Is there a bond in the 4fφu state of an electron and the charges 1.5 and 1.5?

An electron in ℝ³ has H = −½Δ − 1.5/r_A − 1.5/r_B in atomic units, with A and B fixed R apart. In ξ = (r_A+r_B)/R and η = (r_B−r_A)/R, the level that becomes 4f in the united atom, 4fφu, has axial angular momentum m = 3, no node in ξ and no node in η. With its energy E(R), does W = E + 2.25/R have a well, or dip under its limit at infinite R?

Bounds are rounded outwards (lower ones down, upper ones up), with R²E rounded down, distances after "good to" up and chords' coefficients to the nearest. The percentage and the limit on t come from the printed numbers, and are rounded down.

At large R, 4fφu becomes the symmetric pair of n = 4 parabolic states with n₁ = 0, n₂ = 0, at −9/128. There W ≈ −9/128 + 3/(4R) + 80/R³ (uncertified), which repels at long range through the charges 1.5 and 0.5 of the fragments.

With E = −2p²/R², 2r_Ar_B(H−E) is the sum of X = −∂(ξ²−1)∂ + 9/(ξ²−1) + p²(ξ²−1) − 3Rξ on ξ > 1 and Y = −∂(1−η²)∂ + 9/(1−η²) + p²(1−η²) on |η| < 1. X's lowest eigenvalue α and Y's lowest β grow with p and cancel at the level, so 4fφu lies above a trial energy exactly when α + β > 0 there. On Laguerre and Legendre series, X and Y are diagonal plus a sum of squares. Dropping the squares beyond a cut gives exact floors under α and β, and zeroing the coefficients beyond it gives ceilings. At R = 20, cuts at N Laguerre and L Legendre terms of the right parity give:
N | L | W ≥ | W ≤ | above −9/128?
2 | 2 | −0.0655 | −0.0323 | yes
2 | 3 | −0.0337 | −0.0325 | yes
3 | 3 | −0.0329 | −0.0327 | yes

By the virial theorem the product RE falls as R grows, with slope −⟨−½Δ⟩. So a floor under E at R keeps W ≥ −9/128 inwards as far as (RE + 2.25)/(−9/128). From R = 120:
E(120) ≥ −0.0828, so RW ≥ 120×(−0.0828) + 2.25 = −7.686, good to 110.
E(110) ≥ −0.0839, so RW ≥ 110×(−0.0839) + 2.25 = −6.979, good to 100.
E(100) ≥ −0.0853, so RW ≥ 100×(−0.0853) + 2.25 = −6.28, good to 90.
E(90) ≥ −0.0869, so RW ≥ 90×(−0.0869) + 2.25 = −5.571, good to 80.
E(80) ≥ −0.089, so RW ≥ 80×(−0.089) + 2.25 = −4.87, good to 70.
E(70) ≥ −0.0916, so RW ≥ 70×(−0.0916) + 2.25 = −4.162, good to 60.
E(60) ≥ −0.0951, so RW ≥ 60×(−0.0951) + 2.25 = −3.456, good to 50.
E(50) ≥ −0.1, so RW ≥ 50×(−0.1) + 2.25 = −2.75, good to 40.
E(40) ≥ −0.108, so RW ≥ 40×(−0.108) + 2.25 = −2.07, good to 30.
E(30) ≥ −0.12, so RW ≥ 30×(−0.12) + 2.25 = −1.35, good to 20.
E(20) ≥ −0.146, so RW ≥ 20×(−0.146) + 2.25 = −0.67, good to 10.
E(10) ≥ −0.199, so RW ≥ 10×(−0.199) + 2.25 = 0.26, which isn't negative.
These 12 steps (40 ms) prove W ≥ −9/128 for all R ≤ 120. They exclude neither a well above −9/128 nor one beyond 120. The 0.75/R alone would allow steps of 0.75/(9/128) ≈ 10.7; the first is 10, and the shortest but the last 10.

As the lowest level of its symmetry, 4fφu also has a concave R²E, since in lengths scaled by R it is the minimum of expectation values that are linear in R. So its chords are floors, and 5 of them (with coefficients shown rounded) do the same work:
0 to 10: R²E from 0 to −19.82, so W ≥ 0.268/R ≥ 0.02680
10 to 20: R²E from −19.82 to −58.09, so W ≥ 18.45/R² − 1.577/R ≥ −0.03273
20 to 50: R²E from −58.09 to −249.78, so W ≥ 69.7033/R² − 4.13967/R ≥ −0.06147
50 to 80: R²E from −249.78 to −569.24, so W ≥ 282.653/R² − 8.39867/R ≥ −0.06239
80 to 120: R²E from −569.24 to −1191.94, so W ≥ 676.16/R² − 13.3175/R ≥ −0.06558

At R = 20, E ≤ −0.14521 lies at least 0.0748 under −9/128, which is at least 66.4% of the repulsion 2.25/20. Multiplying both charges by t and dividing R by t multiplies E by t² and the repulsion by t³, so 4fφu would dip under its limit for t < 0.664.